Saturation field of competing exchange on the triangle-decorated martini lattice, J = (1, 0.8, 1, 0.8, −3)

Spins 1/2 sit on the infinite martini lattice with an extra site joined to both ends of every bond. Its 2D cell has ten sites (A1 to A3, B, C1 to C3, D1 to D3), and B(0,−1) is B shifted by (0,−1) cells. Each cell's 18 bonds form five symmetry classes:
class 1, J₁ = 1: A1–A2, A1–A3, A2–A3 (original bonds, making triangles)
class 2, J₂ = 0.8: A1–C1, A1–C3, A2–C1, A2–C2, A3–C2, A3–C3 (making hexagons)
class 3, J₃ = 1: A1–B(0,−1), A2–B, A3–B(−1,0) (original bonds, making three-arm stars)
class 4, J₄ = 0.8: A1–D3(0,−1), A2–D1, A3–D2 (making dimers)
class 5, J₅ = −3: B–D1, B–D2(1,0), B–D3 (making three-arm stars)
H = Σ J Sᵢ·Sⱼ − h Σ Sᶻᵢ counts each bond once, with ħ = 1. Bound h*, the least h at which the fully polarized state is a ground state.

Bounds are rounded outwards (lower ones down, upper ones up). Gaps come from the printed bounds.

Let p₁, p₂, p₃, p₄, p₅ average the singlet projector Π = 1/4 − S·S by class, and n average ν = 1/2 − Sᶻ. A cell's energy exceeds the polarized state's by −3p₁ − 4.8 p₂ − 3p₃ − 2.4 p₄ + 9p₅ + 10hn. Since 0 ≤ Πᵢⱼ ≤ νᵢ + νⱼ, and the antiferromagnetic couplings sum to 5.4 at A1, 3 at B, 1.6 at C1 and 0.8 at D1, h* ≤ 5.4.

Give a magnon, or one flipped spin, the amplitudes u = 12, −7, −7, 3, −1, 2, −1, 2, 2, 2 on A1, A2, A3, B, C1, C2, C3, D1, D2, D3, changing sign with each step along the second axis. A bond's Π is then (Δu)²/2, and by class Σ(Δu)² is 2 × 19² = 722, 2 × 6² + 2 × 9² + 2 × 13² = 572, 2 × 10² + 15² = 425, 2 × 9² + 14² = 358 and 3 × 1² = 3. So h* ≥ (722 + 0.8 × 572 + 425 + 0.8 × 358 − 3 × 3)/(2 × 269) = 941/269 > 3.498.

This optimized state lies below the polarized one for h under its entry, by interval arithmetic.
state | h* ≥
one magnon, with Bloch phases (120°, −120°) per cell | 3.527
A search for compact bound states of two, three or four magnons found none that beats one magnon.

Spread the coefficients of −3p₁ − 4.8 p₂ − 3p₃ − 2.4 p₄ + 9p₅ + 10hn over a cluster to make an operator W, perhaps with added terms whose weights cancel over equivalent places. If W ≥ 0, then summing its symmetry copies shows that no state lies below the polarized one, so h* ≤ h. Here is one of 7 clusters tried with tuned weights, the best trade-off of bound and simplicity in its size range:
I, A1 with four of its six neighbours and one further site: A1, B(0,−1), D3(0,−1), A2, A3, C2
The table has the best h at which a search by Newton's method certified each, to 0.001, with the number of free weights in brackets.
cluster | sites | equal weights | tuned weights | added pair terms | added three-site terms | gap relative to 3.527 | seconds
I | 6 | 4.508 | 3.528 (2) | 3.528 (4) | 3.528 (5) | 0.028% | 0.6

At h = 3.53, number the sites of I from 1 to 6 and share out these weights evenly:
Π, class 1, total −3: −1.766 over 1–4, 1–5; −1.234 over 4–5
Π, class 2, total −4.8: −4.8 over 4–6, 5–6
Π, class 3, total −3: −3 over 1–2
Π, class 4, total −2.4: −2.4 over 1–3
Π, class 5, total 9: 9 over 2–3
ν, A sites, total 10.59: 4.834 over 1; 5.756 over 4, 5
ν, B sites, total 3.53: 3.53 over 2
ν, C sites, total 10.59: 10.59 over 6
ν, D sites, total 10.59: 10.59 over 3
With 1 to 6 flipped spins, W's lowest levels are 0.0020, 1.1, 3.8, 11, 22, 35. Interval Cholesky factorization proves W ≥ 0.0020 outside the polarized state, where it vanishes, so h* ≤ 3.53. The table's 3.528 comes from a separate certificate at that h, with the weights tuned to seven decimals.

The best upper bound is the table's entry for I with tuned weights, whose certificate isn't printed. So 3.527 ≤ h* ≤ 3.528. The two sides are only 0.001 apart.